Testing a local energy checked on a grid for a Hulthén potential with exponential terms

(a) A particle in three dimensions has H = −∇² + V with V = −2/(e^r − 1) − 16e^(−r) (ħ²/2m = 1). E₀ is its lowest energy. The ground state has no node, so work among s states. On u = rψ, with u(0) = 0, H acts as −u″ + Vu. Put z = 1 − e^(−r) ∈ (0, 1), so that z′ = 1 − z and V = −2/z − 14 + 16z. Let C be the least value of Hξ/ξ at z = 1/4, 1/2 and 3/4, where ξ > 0 stands for u and has −ξ′/ξ = 9/2 − 2/z. Prove or refute the claim E₀ ≥ C.
(b) As in (a), with V = −16/(e^r − 1) − 16e^(−r) (which becomes 16z − 16/z) and −ξ′/ξ = 9 − 3/z.

Bounds are rounded outwards (lower ones down, upper ones up), and in the proof C is rounded towards E₀. Gaps and percentages come from the rounded numbers as printed.

(a) The local energy is −2/z − 14 + 16z + (2/z² − 2/z) − (4/z² − 18/z + 81/4) = −2/z² + 14/z − 137/4 + 16z, with the values
  z = 1/4: −32 + 56 − 137/4 + 4 = −25/4
  z = 1/2: −8 + 28 − 137/4 + 8 = −25/4
  z = 3/4: −32/9 + 56/3 − 137/4 + 12 = −257/36
so C = −257/36 > −7.14. But at z = 1/6 it is −72 + 84 − 137/4 + 8/3 = −235/12, which is lower, so Barta's inequality with ξ does not give C.

The state u = z e^(−ar) has ⟨zⁿ⁺¹⟩/⟨zⁿ⟩ = (n + 3)/(2a + n + 3), and kinetic energy a(a + 1). So ⟨H⟩ = a(a + 1) − 2(a + 1) − 14 + 48/(2a + 3), which has a minimum near a = 1.68, and a = 3/2 gives E₀ ≤ 15/4 − 5 − 14 + 8 = −29/4 = −7.25. That is less than C, so the claim is false.

A valid lower bound. For real W(r), integrating ‖u′ + Wu‖² by parts gives H = A†A + U, with A = d/dr + W and U = V + W′ − W² (it is enough to treat u that vanish near r = 0). As A†A ≥ 0, E₀ ≥ inf U, and a number lies under U if the difference can be written with no negative term. With W = a/z + b + kz, U = −(a² + a)/z² + (−2ab + a − 2)/z − 2ak − b² + k − 14 + (−2bk − k + 16)z − k²z², and inf U is largest near a = −1.00, b = 1.74 and k = 2.03. For W = −1/z + 7/4 + 2z,
  W′ = 1/z² − 1/z + 2 − 2z and W² = 1/z² − 7/(2z) − 15/16 + 7z + 4z²
  U = 1/(2z) − 177/16 + 7z − 4z²
  z(U + 123/16) = 1/2 − 27z/8 + 7z² − 4z³ = (z − 1/3)²(407/96 − 4z) + (3/32)(z − 5/9)² ≥ 0
so E₀ ≥ −123/16 > −7.69.

So −7.69 ≤ E₀ ≤ −7.25, a gap of 5.9% of the binding energy. Numerically (uncertified) E₀ ≈ −7.478. On the same scale the lower bound misses it by 2.8%, and the upper by 3.0%. C ≈ −7.139 lies above the numerical E₀ by 4.5% of that scale.

(b) The local energy is 16z − 16/z + (3/z² − 3/z) − (9/z² − 54/z + 81) = −6/z² + 35/z − 81 + 16z, with the values
  z = 1/4: −96 + 140 − 81 + 4 = −33
  z = 1/2: −24 + 70 − 81 + 8 = −27
  z = 3/4: −32/3 + 140/3 − 81 + 12 = −33
so C = −33. But at z = 1/6 it is −216 + 210 − 81 + 8/3 = −253/3, which is lower, so Barta's inequality with ξ does not give C.

The state u = z e^(−ar) has ⟨zⁿ⁺¹⟩/⟨zⁿ⟩ = (n + 3)/(2a + n + 3), and kinetic energy a(a + 1). So ⟨H⟩ = a(a + 1) − 16(a + 1) + 48/(2a + 3), which has a minimum near a = 7.64, and a = 8 gives E₀ ≤ 72 − 144 + 48/19 = −1320/19 < −69.47. That is less than C, so the claim is false.

A valid lower bound. With W = a/z + b, U = −(a² + a)/z² + (−2ab + a − 16)/z − b² + 16z, and inf U is largest near a = −1.00 and b = 8.61. For W = 26/3 − 1/z,
  W′ = 1/z² − 1/z and W² = 1/z² − 52/(3z) + 676/9
  U = 1/(3z) − 676/9 + 16z
  z(U + 141/2) = 1/3 − 83z/18 + 16z² = 16(z − 83/576)² + 23/20736 ≥ 0
so E₀ ≥ −141/2 = −70.5.

So −70.50 ≤ E₀ ≤ −69.47, a gap of 1.5% of the binding energy. Numerically (uncertified) E₀ ≈ −69.610. On the same scale the lower bound misses it by 1.3%, and the upper by 0.20%. C = −33 lies above the numerical E₀ by 53% of that scale.